Which solvable potential comes closest to a sum of two powers?

In the continuum in three dimensions, H = −∇² + V(r) (ħ = 1, mass ½), with V(r) = r − 1/r^(3/2). With n radial nodes, bound the levels (n = 0, ℓ = 1), (n = 0, ℓ = 2), (n = 1, ℓ = 1) and (n = 2, ℓ = 0) by pointwise comparison with solvable potentials. Errors, in brackets, are relative to the kinetic energy.

Bounds are rounded outwards (lower ones down, upper ones up). Errors and the gap come from the printed numbers.

Let U be V plus the centrifugal term. If U − W ≥ c everywhere, min–max puts each level above c plus W's level, and U − W ≤ c puts it below. Each c is proved in interval arithmetic, for rounded parameters. Only some of the forms tried are listed. On each side the last is the best, leaving aside any that barely improves on a simpler one. Errors are measured from the middle of the node count's interval.

For n = 0, ℓ = 1, U = r − 1/r^(3/2) + 2/r², and a validated node count gives 2.9341 < E < 2.9342, with a kinetic energy near 1.37.
- The Kratzer form, W = s(s − 1)/r² − b/r, has the level −b²/(2n + 2s)². With s = 1.98 and b = 4.35: W = 1.9404/r² − 4.35/r and U − W ≥ 3.82, tightest at r ≈ 1.8. Adding −(4.35/3.96)² ≈ −1.207 gives E ≥ 2.61 (24%).
- The Pöschl–Teller form, W = α²s(s − 1)/sinh²(αr) − α²b(b + 1) sech²(αr), has the level −α²(b − s − 2n)² if b > s + 2n. With α = 0.3, s = 1.66 and b = 6.71: W = 0.098604/sinh²(0.3r) − 4.656069 sech²(0.3r) and U − W ≥ 5.196, tightest at r ≈ 1.1 and 2.7. Adding −(0.3·5.05)² ≈ −2.2952 gives E ≥ 2.900 (2.5%).
- The oscillator form, W = s(s − 1)/r² + b²r², has the level b(4n + 2s + 1). With s = 2 and b = 0.533: W = 2/r² + 0.284089r² and U − W ≤ 0.52, tightest at r ≈ 2.2. Adding 0.533·5 ≈ 2.665 gives E ≤ 3.19 (19%).
- The trigonometric Rosen–Morse form, W = s(s − 1)α²/sin²(αr) − bα cot(αr), has the level −b²/(2n + 2s)² + α²(n + s)² inside a wall at π/α. With α = 0.52, s = 2.28 and b = 3.81: W = 0.78913536/sin²(0.52r) − 1.9812 cot(0.52r) and U − W ≤ 2.2711, tightest at r ≈ 1.1 and 2.7. Adding 1.1856² − (3.81/4.56)² ≈ 0.7075 gives E ≤ 2.979 (3.3%).
- From above, the search found no gain from moving s away from 2 in the oscillator form.
The gap is 5.8%. This is how far the two best curves lie from U:
r | 0.74 | 1.3 | 2 | 2.8 | 3.7
probability inside r | 2% | 16% | 52% | 85% | 98%
Pöschl–Teller, below | 0.0911 | 0.0103 | 0.0203 | 0.0008 | 0.1015
trigonometric Rosen–Morse, above | 0.1582 | 0.0080 | 0.0227 | 0.0006 | 0.1923

For n = 0, ℓ = 2, U = r − 1/r^(3/2) + 6/r², and a validated node count gives 3.9866 < E < 3.9867, with a kinetic energy near 1.56.
- Kratzer, with s = 2.99 and b = 7.11: W = 5.9501/r² − 7.11/r and U − W ≥ 5.098, tightest at r ≈ 2.5. Adding −(7.11/5.98)² ≈ −1.414 gives E ≥ 3.68 (20%).
- Pöschl–Teller, with α = 0.21, s = 2.67 and b = 11.3: W = 0.19663749/sinh²(0.21r) − 6.129459 sech²(0.21r) and U − W ≥ 7.2559, tightest at r ≈ 1.7. Adding −(0.21·8.63)² ≈ −3.2844 gives E ≥ 3.971 (1.0%).
- Oscillator, with s = 3 and b = 0.448: W = 6/r² + 0.200704r² and U − W ≤ 1.014, tightest at r ≈ 2.8. Adding 0.448·7 ≈ 3.136 gives E ≤ 4.15 (10%).
- Trigonometric Rosen–Morse, with α = 0.38, s = 3.63 and b = 6.95: W = 1.37857236/sin²(0.38r) − 2.641 cot(0.38r) and U − W ≤ 3.0247, tightest at r ≈ 1.8 and 3.4. Adding 1.3794² − (6.95/7.26)² ≈ 0.98632 gives E ≤ 4.012 (1.6%).

For n = 1, ℓ = 1, U = r − 1/r^(3/2) + 2/r², and a validated node count gives 4.5570 < E < 4.5571, with a kinetic energy near 1.81.
- Kratzer, with s = 1.98 and b = 7.1: W = 1.9404/r² − 7.1/r and U − W ≥ 5.096, tightest at r ≈ 2.5. Adding −(7.1/5.96)² ≈ −1.419 gives E ≥ 3.67 (49%).
- Pöschl–Teller, with α = 0.23, s = 1.64 and b = 10.4: W = 0.05552384/sinh²(0.23r) − 6.271824 sech²(0.23r) and U − W ≥ 6.9153, tightest at r ≈ 1.0 and 3.9. Adding −(0.23·6.76)² ≈ −2.4174 gives E ≥ 4.497 (3.3%).
- Oscillator, with s = 2 and b = 0.399: W = 2/r² + 0.159201r² and U − W ≤ 1.401, tightest at r ≈ 3.4. Adding 0.399·9 ≈ 3.591 gives E ≤ 5.00 (24%).
- Trigonometric Rosen–Morse, with α = 0.41, s = 2.52 and b = 5.55: W = 0.64389024/sin²(0.41r) − 2.2755 cot(0.41r) and U − W ≤ 3.1955, tightest at r ≈ 1.1 and 4.0. Adding 1.4432² − (5.55/7.04)² ≈ 1.4613 gives E ≤ 4.657 (5.5%).

For n = 2, ℓ = 0, U = r − 1/r^(3/2), and a validated node count gives 4.927 < E < 4.928, with a kinetic energy near 2.24.
- Kratzer, with s = 0.96 and b = 7.1: W = −0.0384/r² − 7.1/r and U − W ≥ 5.093, tightest at r ≈ 2.5. Adding −(7.1/5.92)² ≈ −1.438 gives E ≥ 3.65 (57%).
- Pöschl–Teller, with α = 0.55, s = 0.55 and b = 5.6: W = −0.07486875/sinh²(0.55r) − 11.1804 sech²(0.55r) and U − W ≥ 4.261, tightest at r ≈ 0.11 and 3.4. Adding −(0.55·1.05)² ≈ −0.334 gives E ≥ 3.92 (45%).
- Oscillator, with s = 1 and b = 0.372: W = 0.138384r² and U − W ≤ 1.667, tightest at r ≈ 3.8. Adding 0.372·11 ≈ 4.092 gives E ≤ 5.76 (37%).
- Trigonometric Rosen–Morse, with α = 0.5, s = 1.07 and b = 2.93: W = 0.018725/sin²(0.5r) − 1.465 cot(0.5r) and U − W ≤ 3.204, tightest at r ≈ 0.38 and 4.3. Adding 1.535² − (2.93/6.14)² ≈ 2.129 gives E ≤ 5.34 (18%).

By these comparisons, the step from (n = 0, ℓ = 2) up to (n = 1, ℓ = 1) is between 0.48 and 0.69, which proves their order.